Two strictly correlated electrons in a dome-shaped cloud with a Gaussian core

In continuous three-dimensional space, two electrons have a density ρ that is the sum of a part ∝ exp(−r²), holding 1.2, and a part ∝ √(1 − r²/16) for r < 4, holding 0.8. Pairs at distance d repel with w = 1/d. V is the least mean repulsion of any plan, a joint distribution of the two positions with density ρ.

Bounds on the repulsion are rounded outwards (lower ones down, upper ones up). Gaps come from the printed numbers.

The distance is at most r₁ + r₂, with equality on opposite sides of the centre. Its mean is therefore at most ∫rρ ≈ 1.2·1.128 + 0.8·2.716 ≈ 3.526, and as w is falling and convex, V ≥ w(∫rρ) ≥ 0.283. Placing the second electron at −r₁ gives V ≤ ∫ρ/(4r) ≤ 0.424. Convexity also makes it best to match small radii with large ones, since swapping partners brings two distances closer together whenever one pair has both larger radii. With N(r) the mean number within r, the optimal plan has N(r₁) = t and N(r₂) = 2 − t, for t uniform in (0, 1). The two radii meet at r = 1.48.

To bound its energy, cut t into K equal slices. Since w is convex, a pair's mean repulsion in a slice is at least w at its mean distance (Jensen), and at most the chord of w there, drawn across all distances that the positions' ranges allow (w at the least, if they are unbounded). For K = 5, with the chords from unrounded radii:
t | inner radius | outer radius | mean distance | repulsion ≥ | ≤
0 to 0.2 | 0 to 0.651 | 3.35 to ∞ | 0.4744 + 3.629 | 0.2437 | 0.2984
0.2 to 0.4 | 0.651 to 0.871 | 2.83 to 3.35 | 0.7657 + 3.095 | 0.2590 | 0.2615
0.4 to 0.6 | 0.871 to 1.06 | 2.26 to 2.83 | 0.967 + 2.55 | 0.2843 | 0.2878
0.6 to 0.8 | 1.06 to 1.26 | 1.79 to 2.26 | 1.159 + 2.006 | 0.3159 | 0.3196
0.8 to 1 | 1.26 to 1.48 | 1.48 to 1.79 | 1.37 + 1.62 | 0.3344 | 0.3371

Averaging over the slices, with the last upper bound standing for V in gap/V:
K | V ≥ | V ≤ | gap/V | time
1 | 0.283 | 0.675 | 136% | <0.01 s
2 | 0.286 | 0.365 | 27% | <0.01 s
5 | 0.28746 | 0.30088 | 4.7% | 0.02 s
20 | 0.28762 | 0.28904 | 0.49% | 0.04 s
100 | 0.287637 | 0.287769 | 0.046% | 0.2 s
500 | 0.2876383 | 0.2876521 | 0.0048% | 1 s

The dual certificate is the Kantorovich potential u, with u′(r) = w′(r + f), where f is the partner's radius, and u(∞) = 0. Then u(r₁) + u(r₂) − w(d) is greatest on the plan, where it equals 0.564, so V = ∫ρu − 0.564. Uncertified values:
r | N(r) | f | w(r + f) | u(r) | u(f)
0.22 | 0.010 | 3.93 | 0.241 | 0.551 | 0.254
0.39 | 0.050 | 3.766 | 0.241 | 0.541 | 0.264
0.58 | 0.149 | 3.48 | 0.246 | 0.530 | 0.280
0.77 | 0.302 | 3.09 | 0.259 | 0.518 | 0.305
0.92 | 0.450 | 2.69 | 0.277 | 0.507 | 0.334
1.1 | 0.640 | 2.15 | 0.308 | 0.492 | 0.380
1.2 | 0.743 | 1.90 | 0.323 | 0.482 | 0.405
1.4 | 0.932 | 1.573 | 0.336 | 0.460 | 0.440
1.5 | 1.014 | 1.47 | 0.337 | 0.449 | 0.453
2 | 1.301 | 1.157 | 0.317 | 0.395 | 0.486
2.8 | 1.588 | 0.883 | 0.272 | 0.326 | 0.510
3.5 | 1.857 | 0.571 | 0.246 | 0.279 | 0.531